Gap of an XYZ ferromagnet at its factorizing field on the anisotropic triangular lattice

Spins ½ sit on the anisotropic triangular lattice (each site has 4 slanted bonds and 2 horizontal bonds). H sums a term h over the bonds: P + Q on slanted bonds and 2P + 2Q on horizontal bonds, where P projects on |↑↑⟩ − 3|↓↓⟩ and Q on the singlet. Bound the least nonzero level Δ in the limit of large tori.

All bounds are rounded outwards (lower ones down, upper ones up). The percentage width comes from the printed bounds.

In Pauli matrices, h = 1/2 − (2/5)XX′ − (1/10)YY′ − (1/5)(Z + Z′) on slanted bonds and h = 1 − (4/5)XX′ − (1/5)YY′ − (2/5)(Z + Z′) on horizontal bonds. The two uniform products of |↑⟩ ± (√3/3)|↓⟩ have zero energy, and overlap by 1/2 per site. This H also governs the second moments of a random circuit of Haar gates on sites of dimension 2.

Upper bounds. Call one ground state's spin 0 and the orthogonal spin 1. Then h on slanted bonds gives 01 the energy 4/5 and 11 the energy 2/5, with amplitude −1/5 for 01 ↔ 10 and −√3/5 for 01 ↔ 11; h on horizontal bonds gives 01 the energy 8/5 and 11 the energy 4/5, with amplitude −2/5 for 01 ↔ 10 and −2√3/5 for 01 ↔ 11. Waves of a few flips become orthogonal to both ground states on large tori. One flip spread evenly over all sites costs 4 × 3/5 + 2 × 6/5 = 24/5. The normalized uniform waves of one flip, two on slanted bonds and two on horizontal bonds have the matrix [[24/5,−2√6/5,−4√3/5], [−2√6/5,54/5,−2√2/5], [−4√3/5,−2√2/5,52/5]], whose lowest level gives Δ ≤ 4.30. Bloch waves of all configurations within 1, 2, 3, 4 moves of one flip (4, 21, 118, 690 per cell, 0.3 s) give 4.30, 4.21, 4.19, 4.18, and 86.0% of the best one's weight is on single flips. Allowing up to 5 moves gains nothing in the first 3 digits.

Lower bounds come from H² ≥ γH. In H², products of disjoint bonds are ≥ 0, and adjacent ones obey {h,h′} ≥ −c(h + h′), with c set by the worse parity sector of three spins:
horizontal then horizontal, on ↑↑↑, ↓↓↑, ↓↑↓, ↑↓↓: h + h′ = [[2,−3,0,−3], [−3,14,−5,0], [0,−5,10,−5], [−3,0,−5,14]]/5, {h,h′} = [[2,−18,30,−18], [−18,90,−70,34], [30,−70,50,−70], [−18,34,−70,90]]/25, c = 4/5
horizontal then slanted, on ↑↑↑, ↓↓↑, ↓↑↓, ↑↓↓: h + h′ = [[3,−6,0,−3], [−6,23,−5,0], [0,−5,15,−10], [−3,0,−10,19]]/10, {h,h′} = [[1,−9,15,−9], [−9,45,−35,17], [15,−35,25,−35], [−9,17,−35,45]]/25, c = 2√2/5 ≤ 0.566
slanted then slanted, on ↑↑↑, ↓↓↑, ↓↑↓, ↑↓↓: h + h′ = [[2,−3,0,−3], [−3,14,−5,0], [0,−5,10,−5], [−3,0,−5,14]]/10, {h,h′} = [[1,−9,15,−9], [−9,45,−35,17], [15,−35,25,−35], [−9,17,−35,45]]/50, c = 2/5
Also h² = h on slanted bonds and h² = 2h on horizontal bonds. So the weakest bonds, the horizontal ones, are left with γ = 2 − 8 × 0.566 − 2 × 4/5 ≈ −4.1, which proves nothing.

Knabe's argument squares the star of bonds at each site, which counts each adjacent pair once and each h² twice. The star of 6 has gap ≥ 0.671. Then the weakest bonds, the horizontal ones, are left with γ = 0.671 + 0.671 − 2 ≈ −0.66, which proves nothing.
The triangles of bonds have gap (23 − √73)/10 ≥ 1.445. Square each instead, correct the count of h², and pay c for the adjacent pairs left over. Then the weakest bonds, the horizontal ones, are left with γ = 2 × 1.445 − 2 − 4 × 0.566 − 2 × 4/5 ≈ −3.0, which proves nothing.

A semidefinite program instead splits H² − γH, sharing out its nearby products and each P and Q among clusters so that every cluster's operator is ≥ 0:
clusters added | shapes so far | unknown weights | Δ ≥ | seconds
three connected sites | 5 | 14 | fails (≈ −1.1) | 0.02
a site with its neighbours and all their mutual bonds | 6 | 43 | 2.20 | 0.2
all connected sets of 4 | 22 | 183 | 2.20 | 0.5
all connected sets of 5 | 77 | 1054 | 2.63 | 3
Without the products of disjoint bonds, the last row would give 0.751.

So 2.63 ≤ Δ ≤ 4.18, a width of 37% of the upper bound.